A spin-6 Bose gas with collision energies 7, 7, 0, 0, 6, 7, 3: bounds for all particle numbers

N bosons of spin f = 6 share one spatial mode, so each has 13 states. With n_F the number of pairs of total spin F = 0, 2, 4, 6, 8, 10, 12,
H = 7 n₀ + 7 n₂ + 6 n₈ + 7 n₁₀ + 3 n₁₂.
Bound the ground-state energy E_N for every N, and the energy per pair e = lim 2E_N/N².

Bounds are rounded outwards (lower ones down, upper ones up), and the certificate's constant and x_F terms down. Gaps and percentages come from the printed numbers, and pair fractions are rounded to sum to 1.

The energy per pair is linear in the fractions x_F of pairs with each F, and any condensate bounds it from above. In one Zeeman state the x_F are squared Clebsch–Gordan coefficients, and the energies are about 3 for |6⟩, 4.913 for |5⟩, 5.022 for |4⟩, 3.561 for |3⟩, 3.118 for |2⟩, 3.954 for |1⟩ and 4.095 for |0⟩. The lowest has x = (0, 0, 0, 0, 0, 0, 1). Among all superpositions of two Zeeman states, the following have the two lowest interior minima. The state √p |6⟩ + √(1 − p) |−4⟩ has at most 3 p² + 5.0220 (1 − p)² + 2.1907 p(1 − p), which is at most 2.378 at p = 0.673. The state √p |6⟩ + √(1 − p) |−3⟩ has at most 3 p² + 3.5608 (1 − p)² + 3.6156 p(1 − p), which is at most 2.518 at p = 0.595. Varying all 13 amplitudes gives e ≤ 2.298, with x ≈ (0.00004, 0.03404, 0.18322, 0.20901, 0.06977, 0.03212, 0.47180).

For k = 1, …, 12, the rank-k multipole's square, N + 2 Σ R_k(F) n_F with the 6j symbol R_k(F) = 13{6 6 F; 6 6 k}, isn't negative. So G_k = Σ R_k(F) x_F ≥ −1/(N − 1), which tends to 0. Minimizing over the x_F under such conditions bounds e from below. Start from e ≥ 0 at x₄ = 1, and each time impose the violated one that gains most. Only the closest runners-up are named, and bounds come from the unrounded minima.
1. G₄ = (47124 x₀ + 17136 x₂ − 17297 x₄ − 12600 x₆ + 16542 x₈ − 1584 x₁₀ + 9801 x₁₂)/47124 is −0.367 there. Imposing G₄ ≥ 0 gives e ≥ 1.476, at x₀ = 50/237 and x₆ = 187/237. In its place, G₇ (which was −0.065) would give 1.109, G₁ (which was −0.76) would give 1.105 and G₆ (which was −0.27) would give no gain.
2. G₇ = (−106590 x₀ + 36822 x₂ − 6935 x₄ − 8145 x₆ + 8145 x₈ + 29425 x₁₀ + 1089 x₁₂)/106590 is −0.271 there. Imposing G₇ ≥ 0 gives e ≥ 1.959, at x₂ ≈ 0.090, x₆ ≈ 0.467 and x₁₂ ≈ 0.443. In its place, G₅ (which was −0.35) would give 1.709, G₁ (which was −0.61) would give 1.623 and G₉ (which was −0.080) would give 1.586.
3. G₈ = (49742 x₀ − 23902 x₂ + 17461 x₄ − 16485 x₆ + 18657 x₈ + 6193 x₁₀ + 121 x₁₂)/49742 is −0.197 there. Imposing G₈ ≥ 0 gives e ≥ 2.042, at x₂ ≈ 0.067, x₄ ≈ 0.243, x₆ ≈ 0.165 and x₁₂ ≈ 0.525. In its place, G₅ (which was −0.050) would give 1.983.
4. G₉ = (−9044 x₀ + 4522 x₂ − 3192 x₄ + 1505 x₆ + 2762 x₈ + 349 x₁₀ + 4 x₁₂)/9044 is −0.025 there. Imposing G₉ ≥ 0 gives e ≥ 2.113, at x₂ ≈ 0.063, x₄ ≈ 0.224, x₆ ≈ 0.201, x₈ ≈ 0.045 and x₁₂ ≈ 0.467.
All 12 now hold. As Σ x_F = 1,
7 x₀ + 7 x₂ + 6 x₈ + 7 x₁₀ + 3 x₁₂ ≥ 2.113 + 3.755 G₄ + 9.623 G₇ + 2.562 G₈ + 2.856 G₉ + 11.049 x₀ + 1.9275 x₁₀,
so for every N, 2.113 N(N − 1) − 18.796 N ≤ 2E_N ≤ 2.298 N(N − 1). This certificate is rounded.

Unrounded, the best condensate has, for k ≤ 8, G₁ ≈ 0.13, G₂ ≈ 0.32, G₃ ≈ 0.27, G₄ ≈ 0.011, G₅ ≈ 0.083, G₆ ≈ 0.030, G₇ ≈ 0.0028, G₈ ≈ 0.010. With its energy rounded up to 2.298, the excess of 0.185 over 2.113 comes from the certificate's terms (multiplier times value in the unrounded state), led by 1.9275·0.0321 for x₁₀ (33%), 3.755·0.0108 for G₄ (22%), 2.856·0.00985 for G₉ (15%), 9.623·0.00284 for G₇ (15%) and 2.562·0.0100 for G₈ (14%). The other 1% is rounding and smaller terms.

Any q of the bosons have at least the q-particle ground energy, so that energy per pair also bounds e. It can be taken for the plain H, or after subtracting the best multiples of the G_k.
q | levels | e ≥, plain | e ≥, with G_k | gap | time
2 | 7 | 0.000 | 2.113 | 11% | 2 ms
3 | 25 | 0.000 | 2.113 | 11% | 0.2 s
4 | 86 | 1.283 | 2.113 | 11% | 0.6 s
6 | 676 | 1.584 | 2.121 | 10% | 4 s
Gaps are shares of 366/91 − 2.298, the gain over the mean pair energy. So 2.121 ≤ e ≤ 2.298, with the lower bound from the row q = 6, whose own certificate isn't printed. With the energy capped at that upper bound, the linear program proves that the optimal condensate has x₀ ≤ 0.012 and a spin per boson, √(42 G₁), of at most 3.41.

At finite N, the bounds on E_N are:
N | ≥ (same certificate) | ≥ (linear program at this N) | ≤ (diagonalization) | ≤ (condensate)
4 | −25.0 | 2.2 | 7.8 | 13.8
5 | −25.9 | 5.6 | 15.7 | 23.0
6 | −24.7 | 10.6 | 23.8 | 34.5
8 | −16.1 | 24.3 | 53.4 | 64.4
9 | −8.6 | 35.1 | 70.1 | 82.8